Two strictly correlated electrons in a power-law dot with a Gaussian core

In the continuous plane, two electrons have a density ρ that is the sum of a part ∝ exp(−r²), holding 0.8, and a part ∝ (1 + r²/100)⁻⁴, holding 1.2. Pairs at distance d repel with w = exp(−d/5)/d. V is the least mean repulsion of any plan, a joint distribution of the two positions with density ρ.

Bounds on the repulsion are rounded outwards (lower ones down, upper ones up). Gaps come from the printed numbers.

The distance is at most r₁ + r₂, with equality on opposite sides of the centre. Its mean is therefore at most ∫rρ ≈ 0.8·0.8862 + 1.2·5.890 ≈ 7.777, and as w is falling and convex, V ≥ w(∫rρ) ≥ 0.0271. Convexity also makes it best to match small radii with large ones, since swapping partners brings two distances closer together whenever one pair has both larger radii. With N(r) the mean number within r, the optimal plan has N(r₁) = t and N(r₂) = 2 − t, for t uniform in (0, 1). The two radii meet at r = 2.51.

To bound its energy, cut t into K equal slices. Since w is convex, a pair's mean repulsion in a slice is at least w at its mean distance (Jensen), and at most the chord of w there, drawn across all distances that the positions' ranges allow (w at the least, if they are unbounded). For K = 5, with the chords from unrounded radii:
t | inner radius | outer radius | mean distance | repulsion ≥ | ≤
0 to 0.2 | 0 to 0.521 | 9.04 to ∞ | 0.3384 + 12.55 | 0.0058 | 0.0182
0.2 to 0.4 | 0.521 to 0.799 | 6.65 to 9.04 | 0.6618 + 7.723 | 0.0222 | 0.0246
0.4 to 0.6 | 0.799 to 1.09 | 5.10 to 6.65 | 0.9414 + 5.839 | 0.0380 | 0.0404
0.6 to 0.8 | 1.09 to 1.52 | 3.80 to 5.10 | 1.286 + 4.441 | 0.0555 | 0.0591
0.8 to 1 | 1.52 to 2.51 | 2.51 to 3.80 | 1.944 + 3.168 | 0.0703 | 0.0796

Averaging over the slices, with the last upper bound standing for V in gap/V:
K | V ≥ | V ≤ | gap/V | time
1 | 0.0271 | 0.2407 | 546% | <0.01 s
2 | 0.0357 | 0.0721 | 93% | <0.01 s
5 | 0.03836 | 0.04438 | 15% | 0.01 s
20 | 0.03903 | 0.03945 | 1.1% | 0.03 s
100 | 0.0390885 | 0.0391076 | 0.049% | 0.2 s
500 | 0.03909162 | 0.03909247 | 0.0022% | 0.8 s

The dual certificate is the Kantorovich potential u, with u′(r) = w′(r + f), where f is the partner's radius, and u(∞) = 0. Then u(r₁) + u(r₂) − w(d) is greatest on the plan, where it equals 0.1607, so V = ∫ρu − 0.1607. Uncertified values:
r | N(r) | f | w(r + f) | u(r) | u(f)
0.11 | 0.010 | 19.8 | 0.0009 | 0.1607 | 0.0009
0.25 | 0.051 | 13.7 | 0.0044 | 0.1606 | 0.0045
0.44 | 0.148 | 10.05 | 0.0117 | 0.1602 | 0.0122
0.66 | 0.298 | 7.687 | 0.0226 | 0.1590 | 0.0242
0.87 | 0.452 | 6.21 | 0.0343 | 0.1571 | 0.0380
1.1 | 0.604 | 5.07 | 0.0472 | 0.1537 | 0.0541
1.4 | 0.755 | 4.0856 | 0.0609 | 0.1476 | 0.0739
1.9 | 0.899 | 3.176 | 0.0714 | 0.1345 | 0.0976
2.8 | 1.043 | 2.23 | 0.0727 | 0.1084 | 0.1250
4.4 | 1.294 | 1.288 | 0.0564 | 0.0669 | 0.1501
6.7 | 1.605 | 0.791 | 0.0298 | 0.0326 | 0.1579
10 | 1.850 | 0.444 | 0.0119 | 0.0124 | 0.1602